Ground-state positivity for nine Pauli strings on five qubits

Each site has a spin ½ with Pauli matrices X, Y, Z, and a string is a product of these. Without a trial state, bound ⟨O⟩ from below in every ground state, for
  (a) H = 2X₂ + 2X₃ − X₅ + X₁Y₄ − 4Y₁Y₄ + 2Z₁X₅ + X₁Z₅ + 3Y₂Y₄ − 3Z₂Z₅
    O = Z₂Z₅
  (b) H = −2X₂ − X₃ − X₅ − 3X₁Y₄ − 3Y₁Y₄ − 2Z₁X₅ − X₁Z₅ − 3Y₂Y₄ − 3Z₂Z₅
    O = Y₁Y₄
  (c) H = −X₂ + 2X₃ + 2X₅ + X₁Y₄ + Y₁Y₄ − Z₁X₅ − 2X₁Z₅ − 3Y₂Y₄ − 3Z₂Z₅
    O = Y₂Y₄

Lower bounds are rounded down. Percentages come from the rounded numbers as printed.

(a) No operator A can lower a ground state's energy E₀, so ⟨A†[H, A]⟩ = ⟨A†(H − E₀)A⟩ ≥ 0. Write Re for the Hermitian part. Squares have nonnegative means in any state. A commutator with H has mean 0 in any eigenstate. Take
  A₁ = 5X₂ + 2iY₂Z₅ + 4iZ₂Y₄
    [H, A₁] = −8Z₂Z₅ + 16Y₂Y₄ − 4Y₂Y₅ + 8Z₁Y₂Y₅ − 30iZ₂Y₄ − 36X₂ − 30iY₂Z₅
    Re(A₁†[H, A₁]) = −360 − 80X₂ + 8X₅ − 16Z₁X₅ − 294Y₂Y₄ + 222Z₂Z₅ + 16X₂Y₄Y₅ − 32Z₁X₂Y₄Y₅
  A₂ = 5Y₂Y₄ − 2iX₂Y₄Z₅ − 3iZ₂Y₄
    [H, A₂] = 20iZ₂Y₄ − 24Y₂Y₄ + 4X₂Y₄Y₅ − 8Z₁X₂Y₄Y₅ − 12Z₂Z₅ + 18X₂ + 30iX₂Y₄Z₅
    Re(A₂†[H, A₂]) = −240 − 172X₂ + 8X₅ − 16Z₁X₅ − 78Y₂Y₄ + 198Z₂Z₅ − 12Y₂Y₅ + 24Z₁Y₂Y₅
  A₃ = 2 + 6Z₂Z₅ − X₅ + 2Z₁X₅ + 4iY₂Z₅ − 6iX₂Y₄Z₅
    A₃†A₃ = 97 + 24Z₂Z₅ − 4X₅ + 8Z₁X₅ + 48X₂ + 72Y₂Y₄ − 4Z₁ − 8Y₂Y₅ + 12X₂Y₄Y₅ + 16Z₁Y₂Y₅ − 24Z₁X₂Y₄Y₅
  i[H, Y₂Z₅]/2 = −2Z₂Z₅ − Y₂Y₅ + 2Z₁Y₂Y₅ − 3X₂, whose mean is 0
  i[H, X₂Y₄Z₅]/2 = −X₂Y₄Y₅ + 2Z₁X₂Y₄Y₅ + 3Z₂Z₅ + 3Y₂Y₄, whose mean is 0
Let W = Re(A₁†[H, A₁]) + Re(A₂†[H, A₂]) + 3A₃†A₃ − 36(i[H, Y₂Z₅]/2) + 52(i[H, X₂Y₄Z₅]/2), and compare it with O term by term:
operator | coefficient in W | in 720·O
Z₂Z₅ | 222 + 198 + 3·24 − 36·(−2) + 52·3 = 720 | 720
X₂ | −80 − 172 + 3·48 − 36·(−3) = 0 | 0
X₅ | 8 + 8 + 3·(−4) = 4 | 0
Z₁X₅ | −16 − 16 + 3·8 = −8 | 0
Y₂Y₄ | −294 − 78 + 3·72 + 52·3 = 0 | 0
X₂Y₄Y₅ | 16 + 3·12 + 52·(−1) = 0 | 0
Z₁X₂Y₄Y₅ | −32 + 3·(−24) + 52·2 = 0 | 0
Y₂Y₅ | −12 + 3·(−8) − 36·(−1) = 0 | 0
Z₁Y₂Y₅ | 24 + 3·16 − 36·2 = 0 | 0
Z₁ | 3·(−4) = −12 | 0
1 | −360 − 240 + 3·97 = −309 | 0
So 720·O = W + 309 − 4X₅ + 8Z₁X₅ + 12Z₁. As ⟨W⟩ ≥ 0 and no string's mean exceeds 1 in size, ⟨O⟩ ≥ (309 − 4 − 8 − 12)/720 = 19/48 ≥ 0.3958.

Numerically (uncertified) the least mean is 0.509, of which the bound proves 78%.

(b) Take
  A₁ = 7Z₁ + 6iX₁Y₄ − 4iY₁Y₄ + iY₁Z₅
    [H, A₁] = 16X₁Y₄X₅ + 24Y₁Y₄X₅ − 2Y₁Y₅ + 42iY₁Y₄ − 58Z₁ − 2Z₁Y₄Z₅ − 42iX₁Y₄ + 14iY₁Z₅
    Re(A₁†[H, A₁]) = −812 + 2X₅ + 524X₁Y₄ − 28Y₄Z₅ + 642Y₁Y₄ + 208Z₁X₅ + 48X₁Z₅ − 12Z₁Y₄Y₅ + 12Y₁Z₅ + 24Y₄Y₅
  A₂ = 10 − 9X₁Y₄ − 5Z₁X₅ + 3iZ₁ + 3iZ₁Y₄Z₅
    A₂†A₂ = 224 − 180X₁Y₄ − 100Z₁X₅ − 54Y₁Y₄ − 54Y₁Z₅ − 30Y₄Y₅ + 18Y₄Z₅
  i[H, Z₁]/2 = −3Y₁Y₄ + 3X₁Y₄ − Y₁Z₅, whose mean is 0
  i[H, X₁Y₄X₅]/2 = −3Z₁X₅ + 2Y₁Y₄ + Y₄Y₅ + 3X₁Z₂Y₄Y₅, whose mean is 0
  i[H, Z₁Y₄Z₅]/2 = −Z₁Y₄Y₅ − 3Y₁Z₅ + 3X₁Z₅ − 2Y₄Y₅ − Y₁Y₄, whose mean is 0
Let W = Re(A₁†[H, A₁]) + 2A₂†A₂ − 55(i[H, Z₁]/2) + 2(i[H, X₁Y₄X₅]/2) − 16(i[H, Z₁Y₄Z₅]/2):
operator | in W | in 719·O
Y₁Y₄ | 642 + 2·(−54) − 55·(−3) + 2·2 − 16·(−1) = 719 | 719
X₅ | 2 | 0
X₁Y₄ | 524 + 2·(−180) − 55·3 = −1 | 0
Y₄Z₅ | −28 + 2·18 = 8 | 0
Z₁X₅ | 208 + 2·(−100) + 2·(−3) = 2 | 0
X₁Z₅ | 48 − 16·3 = 0 | 0
Z₁Y₄Y₅ | −12 − 16·(−1) = 4 | 0
Y₁Z₅ | 12 + 2·(−54) − 55·(−1) − 16·(−3) = 7 | 0
Y₄Y₅ | 24 + 2·(−30) + 2 − 16·(−2) = −2 | 0
X₁Z₂Y₄Y₅ | 2·3 = 6 | 0
1 | −812 + 2·224 = −364 | 0
So 719·O = W + 364 − 2X₅ + X₁Y₄ − 8Y₄Z₅ − 2Z₁X₅ − 4Z₁Y₄Y₅ − 7Y₁Z₅ + 2Y₄Y₅ − 6X₁Z₂Y₄Y₅. Thus ⟨O⟩ ≥ (364 − 2 − 1 − 8 − 2 − 4 − 7 − 2 − 6)/719 = 332/719 ≥ 0.4617.

Numerically the least mean is 0.591, of which the bound proves 78%.

(c) Take
  A₁ = 9Z₂ + 6iX₂Y₄ − 2iY₂
    [H, A₁] = 18iY₂ − 40Z₂ − 54iX₂Y₄ + 36Y₂Y₄Z₅ + 12X₂Z₅
    Re(A₁†[H, A₁]) = −720 + 242X₂ + 726Y₂Y₄ + 240Z₂Z₅
  A₂ = 6 − 8Y₂Y₄ − 2iZ₂Y₄ + 5iX₂Y₄Z₅
    A₂†A₂ = 129 − 96Y₂Y₄ − 32X₂ − 80Z₂Z₅
  i[H, Z₂Y₄]/2 = −Y₂Y₄ + 3X₂, whose mean is 0
Let W = 2Re(A₁†[H, A₁]) + 6A₂†A₂ − 97(i[H, Z₂Y₄]/2):
operator | in W | in 973·O
Y₂Y₄ | 2·726 + 6·(−96) − 97·(−1) = 973 | 973
X₂ | 2·242 + 6·(−32) − 97·3 = 1 | 0
Z₂Z₅ | 2·240 + 6·(−80) = 0 | 0
1 | 2·(−720) + 6·129 = −666 | 0
So 973·O = W + 666 − X₂. Thus ⟨O⟩ ≥ (666 − 1)/973 = 95/139 ≥ 0.6834.

Numerically the least mean is 0.790, of which the bound proves 87%.